Frenkel–Kontorova chain in the potential 0.3(1 − cos x) + 0.2(1 − cos 2x)

An infinite classical chain has atoms at real positions xᵢ, measured as phases of the substrate (radians in H), and H = Σ [W(xᵢ₊₁ − xᵢ) + V(xᵢ)], with W(d) = (d − a)²/2 and V(x) = 0.3(1 − cos x) + 0.2(1 − cos 2x). Bound the least energy per site, E₀, over all configurations and mean spacings, for a = 30°, 70°, 80°, 125°, 145° and 165°.

Bounds are rounded outwards (lower ones down, upper ones up). Gaps come from the printed bounds.

Give the link from x to y the energy W(y − x) + (V(x) + V(y))/2 + u(y) − u(x). For any bounded u the last two terms telescope, so the cheapest link bounds E₀ from below. The symmetry (x, y) → (−y, −x) allows an odd u, so take u = Σ bₘ sin mx, with m = 1 to n. A linear program chooses the bₘ, and interval arithmetic on a refined grid, with a bound on the curvature between its points, proves each minimum. By periodicity only |y − x − a| ≤ π matters.

For a = 30°, the trial state, from a search of periodic ones, has every x = 0°. It gives E₀ ≤ 0.13708, while states with mean steps of 51.4° and 60° lie 274% and 332% higher (such comparisons use unrounded energies, and omit rivals with periods over 7 sites, which can lie closer or slightly lower). With u = 0 a cheapest link runs from about −12° to 12°, and changes sin x by 0.42, which a chain cannot do on average. Percentages are relative to the upper bound.

n | bₘ | lower bound | gap
0 | – | 0.0293 | 79%
1 | 0.53 | 0.13706 | 0.015%

For a = 70°, the trial state takes x = 0°, 52.9°, 141.5°, 218.5°, 307.1° and repeats 360° further on, a mean step of 72°. It gives E₀ ≤ 0.46570, while states with mean steps of 60° and 51.4° lie 1.1% and 6.2% higher. With u = 0 a cheapest link runs from about −28° to 28°, and changes sin x by 0.94.

n | bₘ | lower bound | gap
0 | – | 0.153 | 67%
1 | 0.26 | 0.3733 | 20%
2 | 0.258, 0.044 | 0.4344 | 6.7%
3 | 0.237, 0.047, 0.019 | 0.45612 | 2.1%
5 | not listed | 0.46335 | 0.50%
8 | not listed | 0.46420 | 0.32%

For a = 80°, the trial state has 14 relaxed values of x (not listed) and repeats 1080° further on, a mean step of 77.1°. It gives E₀ ≤ 0.47280, while states with mean steps of 72° and 90° lie 0.43% and 3.0% higher. With u = 0 a cheapest link runs from about −32° to 32°, and changes sin x by 1.1.

n | bₘ | lower bound | gap
0 | – | 0.196 | 59%
1 | 0.217 | 0.4140 | 12%
2 | 0.212, 0.023 | 0.4466 | 5.5%
3 | 0.1918, 0.0243, 0.0175 | 0.46599 | 1.4%
5 | not listed | 0.46905 | 0.79%
8 | not listed | 0.47238 | 0.089%

For a = 125°, the trial state takes x = 48.1°, 180°, 311.9° and repeats 360° further on, a mean step of 120°. It gives E₀ ≤ 0.46112, while states with mean steps of 144° and 102.9° lie 12% and 20% higher. With u = 0 a cheapest link runs from about 11° to 142°, and changes sin x by 0.42.

n | bₘ | lower bound | gap
0 | – | 0.359 | 22%
1 | 0.06 | 0.3732 | 19%
2 | 0.102, −0.070 | 0.45494 | 1.3%
3 | 0.1057, −0.0634, −0.0166 | 0.45750 | 0.79%
5 | not listed | 0.46103 | 0.020%

For a = 145°, the trial state takes x = 9°, 180°, 351°, 512.2°, 662.5°, 777.5°, 927.8° and repeats 1080° further on, a mean step of 154.3°. It gives E₀ ≤ 0.45856, while states with mean steps of 144° and 180° lie 0.30% and 6.1% higher. With u = 0 a cheapest link runs from about 9° to 158°, and changes sin x by 0.22.

n | bₘ | lower bound | gap
0 | – | 0.326 | 29%
1 | 0.04 | 0.330 | 28%
2 | 0.076, −0.143 | 0.4281 | 6.6%
3 | 0.072, −0.133, −0.016 | 0.4357 | 5.0%
5 | not listed | 0.45555 | 0.66%
8 | not listed | 0.45724 | 0.29%

For a = 165°, the trial state takes x = 0°, 180° and repeats 360° further on, a mean step of 180°. It gives E₀ ≤ 0.33427, while states with mean steps of 154.3° and 144° lie 38% and 58% higher. With u = 0 a cheapest link runs from about 4° to 171°, and changes sin x by 0.087.

n | bₘ | lower bound | gap
0 | – | 0.3049 | 8.8%
1 | 0.02 | 0.3056 | 8.6%
2 | 0, −0.13 | 0.33426 | 0.0030%

The lower bounds took 7 s.